Sturmian bounds for H₈⁷⁺ as a piece of the face-centred cubic lattice

Nuclei 1–8, each of charge 1, are fixed at (0,0,2), (1,0,1), (2,0,0), (2,0,2), (2,1,1), (2,2,2), (3,1,2) and (4,0,2), in units of 1.2/√2. An electron in ℝ³, at distances r₁, …, r₈ from them, has H = −½Δ − 1/r₁ − … − 1/r₈ in atomic units. We enclose its ground energy E.

Bounds are rounded outwards (lower ones down, upper ones up), and the ratios Mv/v up for E's lower bound and down for its upper one. Gaps and percentages of −E come from the printed bounds.

The point group C₂ makes the sites within {1,8}, {2,7} and {3,6} equivalent. The table gives the distances Rᵢⱼ, the potential of the other charges Zⱼ, and ⟨H⟩ (rounded up) in each nucleus's own 1s orbital. Distances, overlaps and matrices are shown rounded, but used unrounded.
site | to 1 | to 2 | to 3 | to 4 | to 5 | to 6 | to 7 | to 8 | Σ Zⱼ/Rᵢⱼ | 1s energy
1 | 0 | 1.2 | 2.4 | 1.70 | 2.08 | 2.4 | 2.68 | 3.39 | 3.40 | −3.63
2 | 1.2 | 0 | 1.2 | 1.2 | 1.2 | 2.08 | 2.08 | 2.68 | 4.67 | −4.45
3 | 2.4 | 1.2 | 0 | 1.70 | 1.2 | 2.4 | 2.08 | 2.4 | 3.99 | −4.04
4 | 1.70 | 1.2 | 1.70 | 0 | 1.2 | 1.70 | 1.2 | 1.70 | 4.86 | −4.64
5 | 2.08 | 1.2 | 1.2 | 1.2 | 0 | 1.2 | 1.2 | 2.08 | 5.13 | −4.75
Site 5 gives E ≤ −4.75, and merging all 8 units of charge gives E ≥ −32.

In the inner product of −½Δ + k²/2, k/rᵢ = Σₙ Pᵢₙ/n, where Pᵢₙ projects on the n² Sturmians of shell n about site i (hydrogen orbitals, all with exponent k). So H ≥ −k²/2 exactly when K = Σ ZᵢPᵢₙ/n is at most k (Birman–Schwinger). Past shell N, replacing 1/n by 1/(N+1) raises K and gives a lower bound on E, while replacing it by 0 gives an upper bound. As Σₙ Pᵢₙ = 1, either leaves a finite matrix.

For N = 1, K ≤ 4 + ½Σ ZᵢPᵢ₁, and that sum's nonzero eigenvalues are those of Mᵢⱼ = S(Rᵢⱼ)Zⱼ, with the overlap S(R) = (1+kR)e^(−kR). For a positive v, the top one lies between the least and greatest (Mv)ᵢ/vᵢ (Collatz–Wielandt). At k = 4.6, S(1.2) = 0.026, S(1.70) = 0.0036, S(2.08) = 0.00074 and the rest are under 0.0005. Here are M, with its columns summed over equivalent sites, and a v:
M | 1,8 | 2,7 | 3,6 | 4 | 5 | v | Mv/v
1 | 1.000 | 0.026 | <0.001 | 0.004 | 0.001 | 1 | 1.031
2 | 0.026 | 1.001 | 0.027 | 0.026 | 0.026 | 1 | 1.107
3 | <0.001 | 0.027 | 1.000 | 0.004 | 0.026 | 1 | 1.058
4 | 0.007 | 0.052 | 0.007 | 1 | 0.026 | 1 | 1.093
5 | 0.001 | 0.052 | 0.052 | 0.026 | 1 | 1 | 1.133
So K ≤ 4 + 1.133/2 ≤ 4.6, and E ≥ −10.58.
For the upper bound, K ≥ Σ ZᵢPᵢ₁. At k = 2.1, S(1.2) = 0.283, S(1.70) = 0.129, S(2.08) = 0.068, S(2.4) = 0.039, S(2.68) = 0.024 and S(3.39) = 0.0065. Here are M, with its columns summed over equivalent sites, and a v:
M | 1,8 | 2,7 | 3,6 | 4 | 5 | v | Mv/v
1 | 1.007 | 0.307 | 0.078 | 0.129 | 0.068 | 4 | 2.312
2 | 0.307 | 1.068 | 0.351 | 0.283 | 0.283 | 9 | 2.107
3 | 0.078 | 0.351 | 1.039 | 0.129 | 0.283 | 7 | 2.146
4 | 0.259 | 0.566 | 0.259 | 1 | 0.283 | 9 | 2.228
5 | 0.136 | 0.566 | 0.566 | 0.283 | 1 | 11 | 2.105
So K reaches 2.105 ≥ 2.1, and E ≤ −2.205.

More shells, with k tuned, give these bounds in interval arithmetic. Only functions invariant under C₂ are needed, as the ground state is positive.
N | functions | tail 8/(N+1) | lower | upper | gap/(−E) | time
1 | 5 | 4 | −10.4 | −2.2 | 144% | 20 ms
2 | 21 | 8/3 | −6.58 | −3.68 | 51% | 20 ms
3 | 58 | 2 | −5.88 | −4.75 | 20% | 20 ms
4 | 122 | 8/5 | −5.74 | −5.36 | 6.7% | 30 ms
6 | 367 | 8/7 | −5.699 | −5.660 | 0.69% | 0.1 s
8 | 820 | 8/9 | −5.693 | −5.677 | 0.28% | 0.5 s
10 | 1545 | 8/11 | −5.6896 | −5.6817 | 0.14% | 1.9 s
From N = 6 to 10 the gap falls like N^−3.1. The upper bound passes site 5's −4.75 by N = 4. An uncertified Ritz calculation in 380 Gaussians gives −5.6867.

A cut only misprices the weight beyond it. Here, uncertified, are the N = 10 trial state's weights ⟨Pᵢₙ⟩ in percent, the Gaussians' ⟨1/rᵢ⟩ = −∂E/∂Zᵢ, and the same derivative of the N = 2 lower bound.
site | n=1 | 2 | 3 | 4 | 5 | 6 | n>6 | ⟨1/rᵢ⟩ | at N=2
1 | 1.1 | 6.7 | 21.6 | 34.4 | 25.2 | 7.6 | 3.4 | 0.553 | 0.969
2 | 14.4 | 31.1 | 33.5 | 15.9 | 3.4 | 0.7 | 1.0 | 0.946 | 1.34
3 | 5.8 | 20.9 | 37.1 | 27.2 | 6.8 | 0.9 | 1.3 | 0.760 | 1.14
4 | 23.9 | 40.8 | 28.7 | 5.2 | 0.5 | 0.3 | 0.6 | 1.14 | 1.44
5 | 32.6 | 42.8 | 20.9 | 2.6 | 0.5 | 0.1 | 0.5 | 1.27 | 1.67
So ⟨−½Δ⟩ ≈ −5.687 + 2×0.553 + 2×0.946 + 2×0.760 + 1.14 + 1.27 ≈ 1.2. Cutting only some sites from 8 shells to 2 drops the lower bound from −5.693 to −6.075 for {1,8} (6.7% of −E), −5.861 for {3,6} (3.0%), −5.791 for {2,7} (1.7%), −5.710 for {4} (0.30%) and −5.704 for {5} (0.19%).

Changing the charge of {3,6}, at N = 8:
charge | E
0.25 | [−4.600, −4.587]
0.5 | [−4.954, −4.941]
0.75 | [−5.318, −5.304]
1 | [−5.693, −5.677]
1.25 | [−6.080, −6.062]
1.5 | [−6.484, −6.461]
E is concave in it, with slope −2⟨1/r₃⟩. So the chords from 1 to 0.5 and 1.25 prove 0.72 ≤ ⟨1/r₃⟩ ≤ 0.806.